The ground-state spin of Cu₁₂ as a ring of 12 with second-neighbour bonds

All 12 sites are Cu²⁺ (s = 1/2). H = Σ J Sᵢ·Sⱼ over 24 bonds (model values, cm⁻¹):
J = 60 on 1–3, 1–11, 2–4, 2–12, 3–5, 4–6, 5–7, 6–8, 7–9, 8–10, 9–11, 10–12
J = 40 on 1–2, 1–12, 2–3, 3–4, 4–5, 5–6, 6–7, 7–8, 8–9, 9–10, 10–11, 11–12
Without diagonalizing, which total spin from 0 to 6 has the least energy E(S)? M is the total Sᶻ.

Bounds are rounded outwards (lower ones down, upper ones up) unless marked “about”. Differences and the percentage come from the printed bounds.

Lieb–Mattis fails on the loop 1–2–3–1, with its 3 antiferromagnetic bonds. A best collinear state turns 2, 3, 6, 7, 10, 11 down and frustrates 1–12, 2–3, 4–5, 6–7, 8–9, 10–11, for an energy −300 + 2×60 = −180 and |M| = 0.

S(A) sums the spins on the sites A, and a ⊗ b → c gives the sizes of two spins and of their sum. In a coupled state Sᵢ acts as gᵢS(A) (projection theorem), with g = 1 at first. Joining A to B adds the energy K times the product S(A)·S(B), where K = Σ J gᵢgⱼ over the bonds between them:
  Align S(1,9) to 1: g = 1/2.
  Align S(3,7) to 1: g = 1/2.
  Align S(4,12) to 1: g = 1/2.
  Align S(6,10) to 1: g = 1/2.
  S(3,7) with S₅, 1 ⊗ 1/2 → 1/2: product (0.75 − 2 − 0.75)/2 = −1, K = 2×60×(1/2) = 60, energy −60; g scales by (2 − 1)/0.75 = 4/3 and −1/3.
  S(6,10) with S₈, 1 ⊗ 1/2 → 1/2: product (0.75 − 2 − 0.75)/2 = −1, K = 2×60×(1/2) = 60, energy −60; g scales by (2 − 1)/0.75 = 4/3 and −1/3.
  S(3,5,7) with S₁₁, 1/2 ⊗ 1/2 → 1: product (2 − 0.75 − 0.75)/2 = 0.25, K = 0, energy 0; g scales by 1/2 and 1/2.
  S₂ with S(6,8,10), 1/2 ⊗ 1/2 → 1: product (2 − 0.75 − 0.75)/2 = 0.25, K = 0, energy 0; g scales by 1/2 and 1/2.
  S(2,6,8,10) with S(4,12), 1 ⊗ 1 → 0: product (0 − 2 − 2)/2 = −2, K = 2×60×(1/2)×(1/2) + 2×60×(1/3)×(1/2) = 50, energy −100.
  S(1,9) with S(3,5,7,11), 1 ⊗ 1 → 0: product (0 − 2 − 2)/2 = −2, K = 2×60×(1/3)×(1/2) + 2×60×(1/2)×(1/2) = 50, energy −100.
So min E ≤ −2×60 − 2×100 = −320, with S = 0. A matrix-product state certifies E(0) ≤ −342.33. Any sector with a lower bound above that is out.

Split H − 170M into solvable pieces and their symmetry images, whose minima add up to a lower bound. M′ is a piece's own M:
  40 S₁·S₃ − 40M′ is least at 1/2 ⊗ 1/2 → 0: 40×(−0.75) − 40×0 = −30 [12 images]
  10 S(1,2,3)² − 30M′ is least at spin 1/2: 10×0.75 − 30×(1/2) = −7.5 [12 images]
Bonds in several pieces get their full J: 2×20 = 40 on 1–2; 40 + 20 = 60 on 1–3 (and bonds equivalent by symmetry). The pieces' fields total 2×40 + 3×30 = 170 on every site. Subtract the squares' s(s+1) terms, 270. The sum is −12×30 − 12×7.5 − 270 = −720, so at M = S, E(S) ≥ −720 + 170S. That reaches −342.33 at S ≈ 2.22, and excludes S ≥ 3.

A moment bound minimizes ⟨H⟩ requiring only ⟨O†O⟩ ≥ 0 for spin polynomials O of a given degree (at degree 3, scalars and vectors on connected sites), and that S² acts as S(S+1) in the moments used. Optimality adds two facts about a sector's lowest state: ⟨[H, Sᵢ·Sⱼ×Sₖ]⟩ = 0, and ⟨[O, [H, O]]⟩ ≥ 0 for O = Σ c Sᵢ·Sⱼ. Certified bounds on E(S) (costs are for S = 0), with a dash where one wasn't run:
S | multiplets | degree 1 (6 moments, <0.1 s) ≥ | degree 2 (90, 0.1 s) ≥ | + optimality (90, 0.2 s) ≥ | + degree 3 (432, 0.8 s) ≥ | trial ≤
0 | 132 | −540.01 | −345.19 | −344.53 | −342.56 | −342.33
1 | 297 | −513.34 | −320.09 | −316.31 | −310.35 | −302.17
2 | 275 | −460.01 | −261.59 | – | – | –
The spins not listed are already excluded.

Degree 1 removes none; degree 2 removes S = 1 and 2. E(0) is enclosed to 0.23 cm⁻¹ (0.067% of 342.33). So the ground state has S = 0, as the collinear state suggests. The lowest level of another spin lies between −310.35 + 342.33 = 31.98 and −302.17 + 342.56 = 40.39 cm⁻¹ higher. In H − hM, no higher spin crosses before h = 31.98 cm⁻¹, about 34 T at g = 2 (0.9337 cm⁻¹ per tesla).

Uncertified, symmetrized ⟨Sᵢ·Sⱼ⟩ at S = 0 in the last relaxation (trial state in brackets), for one bond of each symmetry class: −0.03 (−0.03) on 1–2, −0.46 (−0.46) on 1–3.